Bounds on the spin states of a linear bridge between formally t₂g¹ and t₂g⁴ ions

The cluster has eight orbitals and nine electrons, with model parameters in eV:
- ion A: orbitals xz, yz and xy at ε = 1.4, with xz and yz raised by 0.5; U = 5, J = 0.8
- ligand L: orbitals x and y at ε = −8; U = 4, J = 0.8
- ion B: orbitals xz, yz and xy at ε = −9.4, with yz raised by 0.5; U = 5, J = 0.8
Each atom has Σ εᵢnᵢ + U Σ nᵢ↑nᵢ↓, plus Kanamori's (U − 5J/2)nᵢnⱼ − 2J Sᵢ·Sⱼ + J(c†ᵢ↑c†ᵢ↓cⱼ↓cⱼ↑ + h.c.) for each pair of its orbitals. The hopping −t Σσ (c†ᵢσ cⱼσ + h.c.) has t = 0.5 for A(xz)–L(x), A(yz)–L(y), B(xz)–L(x) and B(yz)–L(y).

E(S) is this finite model's lowest energy with total spin S, measured from −32.1 eV, the rounded minimum without hopping. Which spin is lowest, and how much of the Hilbert space does a proof need?

Bounds are rounded outwards (lower ones down, upper ones up, after a tiny safety margin that can shift even round values). Unless stated otherwise, differences and percentages come from the printed numbers.

Write n(s) for an atom with n electrons and spin s. The atomic multiplets used below are
- A: 1(1/2) at 1.4; 2(1) at 5.9; 2(0) at 7.5; 3(3/2) at 13
- L: 2(1) at −14.4; 2(0) at −12.8; 3(1/2) at −16; 4(0) at −16
- B: 3(1/2) at −17.643, −17.5 and −15.9; 4(1) at −17.5; 4(0) at −15.9; 5(1/2) at −12.5 and −12

Sort the states of spin S into classes by the multiplet on each atom. If a state's parts have lengths xₖ, then ⟨H⟩ ≥ Σ fₖxₖ² − 2Σ τₖₗxₖxₗ, where fₖ is class k's atomic energy and τₖₗ, for l < k, is the norm of the hopping between two classes. So this comparison matrix's lowest eigenvalue bounds E(S) from below. H also conserves the parity of the electron count in each of {A(xz), L(x), B(xz)}, {A(yz), L(y), B(yz)}, A(xy) and B(xy), so each parity sector can have its own matrix, and E(S) is at least the least of their bounds. Numerically a lowest state lies in (odd, odd, odd, even) for S = 1/2 and 3/2. There the matrix has 162 classes for S = 1/2 and 113 classes for S = 3/2, of which the table lists the main ones.

class | A L B | f | τ to earlier rows, S = 1/2 | τ to earlier rows, S = 3/2 | x² at the bound, S = 3/2 | true weight
1 | 1(1/2) 4(0) 4(1) | 0 | – | – | 0.937 | 0.943
2 | 1(1/2) 4(0) 4(0) | 1.6 | – | no such state | – | –
3 | 2(1) 4(0) 3(1/2) | 4.357 | – | – | 0.0006 | 0.0001
4 | 2(1) 3(1/2) 4(1) | 4.5 | 0.866 to 1, 0.536 to 3 | 0.866 to 1, 0.536 to 3 | 0.037 | 0.033
5 | 2(1) 4(0) 3(1/2) | 4.5 | 0.433 to 4 | 0.433 to 4 | 0.0003 | 0.00007
6 | 1(1/2) 3(1/2) 5(1/2) | 5 | 0.500 to 1, 0.500 to 2 | 0.500 to 1 | 0.009 | 0.009
7 | 1(1/2) 3(1/2) 5(1/2) | 5.5 | 0.500 to 1, 0.500 to 2 | 0.500 to 1 | 0.008 | 0.008
8 | 2(0) 3(1/2) 4(1) | 6.1 | 0.500 to 1 | 0.500 to 1 | 0.006 | 0.006
9 | 2(1) 3(1/2) 4(0) | 6.1 | 0.866 to 2, 0.309 to 3, 0.250 to 5 | 0.309 to 3, 0.250 to 5 | 0.00003 | <10⁻⁵
10 | 2(1) 4(0) 3(1/2) | 6.1 | 0.433 to 4, 0.250 to 9 | 0.433 to 4, 0.250 to 9 | 0.0002 | 0.00004
11 | 2(1) 2(1) 5(1/2) | 11.1 | 0.500 to 4, 0.612 to 6, 0.433 to 9 | 0.500 to 4, 0.500 to 6, 0.433 to 9 | 0.0002 | 0.00008
12 | 2(1) 2(1) 5(1/2) | 11.6 | 0.500 to 4, 0.612 to 7, 0.433 to 9 | 0.500 to 4, 0.500 to 7, 0.433 to 9 | 0.0002 | 0.00007
13 | 2(1) 2(0) 5(1/2) | 12.7 | 0.433 to 4, 0.500 to 6, 0.250 to 9 | 0.433 to 4, 0.500 to 6, 0.250 to 9 | 0.0001 | 0.00006
14 | 3(3/2) 2(1) 4(1) | 13.2 | 0.816 to 4 | 0.816 to 4 | 0.0001 | 0.0001
the rest | … | … | … | … | 0.0008 | 0.0003

With their entries unrounded, the whole matrices' lowest eigenvalues are at least −0.31575 and −0.30699. Next, keep all states below a cut in f. Alone they give an upper bound. Keeping their coupling to the rest, whose own block is replaced by floors from its comparison matrix, gives a lower bound. For S = 3/2 the cuts keep 7, 12, 86, 172 and 479 of 1344 states. The last row is a verified diagonalization, and the others took 72 s in all.

method | E(1/2) | E(3/2)
classes by charge alone | ≥ −0.34118 | ≥ −0.33303
classes by multiplet | ≥ −0.33897 | ≥ −0.32006
classes by multiplet and parity | ≥ −0.31575 | ≥ −0.30699
cut at 1 eV | [−0.316, 0.001] | [−0.307, 0.001]
cut at 3 eV | [−0.316, 0.001] | [−0.307, 0.001]
cut at 6 eV | [−0.30944, −0.24922] | [−0.30652, −0.24976]
cut at 10 eV | [−0.29843, −0.28691] | [−0.29838, −0.28735]
cut at 16 eV | [−0.29514, −0.29317] | [−0.29596, −0.29412]
all states | [−0.294924, −0.294923] | [−0.295741, −0.295740]

For S = 3/2 the multiplet bound in the sector shown misses the last row's upper end by 0.01125 eV, or 3.8% of |E(3/2)|, which measures the gain from hopping. Making the true state's couplings between classes all negative accounts for 0.1% of the unrounded slack; that part is interference around loops of classes. The ground state is a quartet, as the same diagonalization puts the spins not shown at or above 1.833 eV, and the doublet is 0.816 to 0.818 meV higher. Given its upper bound, the rows down to the cut at 16 eV already exclude the other spin shown. Comparing the bounds by multiplet and parity with each other would wrongly favour S = 1/2.

With every hopping scaled, the bound by multiplet and parity and a Lanczos vector give these brackets.

factor | E(1/2) | E(3/2) | width/|E(3/2)|
0.25 | [−0.01900, −0.01890] | [−0.01896, −0.01891] | 0.26%
0.5 | [−0.0766, −0.0752] | [−0.07601, −0.07529] | 0.96%
1.5 | [−0.746, −0.643] | [−0.703, −0.647] | 8.7%
2 | [−1.404, −1.103] | [−1.279, −1.112] | 15%